Two coupled potential curves

(a) A particle on the line with two internal states has H = −d²/dx² + [[V₁, C], [C, V₂]] (ħ²/2m = 1), with V₁ = x², V₂ = x² + 2 and C = x/2. Enclose its lowest energy E₀.
(b) As in (a), with C = x.

Bounds are rounded outwards (lower ones down, upper ones up). Gaps and percentages come from the rounded numbers as printed.

(a) Each channel obeys −d²/dx² ≥ W′ − W² with a W of its own. So with Uᵢ = Vᵢ + Wᵢ′ − Wᵢ², H ≥ E if U₁ > E and (U₁ − E)(U₂ − E) ≥ C² everywhere.

Take W₁ = W₂ = 14x/15, and E = 11/12. Then
  U₁ − E = 29x²/225 + 1/60
  U₂ − E = 29x²/225 + 121/60
  (U₁ − E)(U₂ − E) − C² = 841x⁴/50625 + 163x²/13500 + 121/3600
so E₀ ≥ 11/12 > 0.916.

Upper bound. Put exp(−a(x − bᵢ)²/2) in channel i, with overlap exp(−a(b₁ − b₂)²/4). For a = 1, b₁ = 0 and b₂ = 1, the channels' energies are 1/2 + 1/2 = 1 and 1/2 + 1/2 + 3 = 4, and their coupling is e^(−1/4)/4. So E₀ ≤ 5/2 − √((3/2)² + e^(−1/2)/16) < 0.988.

So 0.916 ≤ E₀ ≤ 0.988, a gap of 7.4% of the height above the lower adiabatic curve's minimum (0.969). Numerically (uncertified) E₀ ≈ 0.9685. On the same scale the lower bound misses it by 5.4%, and the upper by 2.0%.

(b) Take W₁ = W₂ = 3x/4, and E = 7/10. Then
  U₁ − E = 7x²/16 + 1/20
  U₂ − E = 7x²/16 + 41/20
  (U₁ − E)(U₂ − E) − C² = 49x⁴/256 − 13x²/160 + 41/400 = (49/256)(x² − 52/245)² + 23/245
so E₀ ≥ 7/10 = 0.7.

For a = 1, b₁ = 0 and b₂ = 1, the channels' energies are 1/2 + 1/2 = 1 and 1/2 + 1/2 + 3 = 4, and their coupling is e^(−1/4)/2. So E₀ ≤ 5/2 − √((3/2)² + e^(−1/2)/4) < 0.951.

So 0.700 ≤ E₀ ≤ 0.951, a gap of 29% of the height above the lower adiabatic curve's minimum (0.871). Numerically (uncertified) E₀ ≈ 0.8710. On the same scale the lower bound misses it by 20%, and the upper by 9.2%.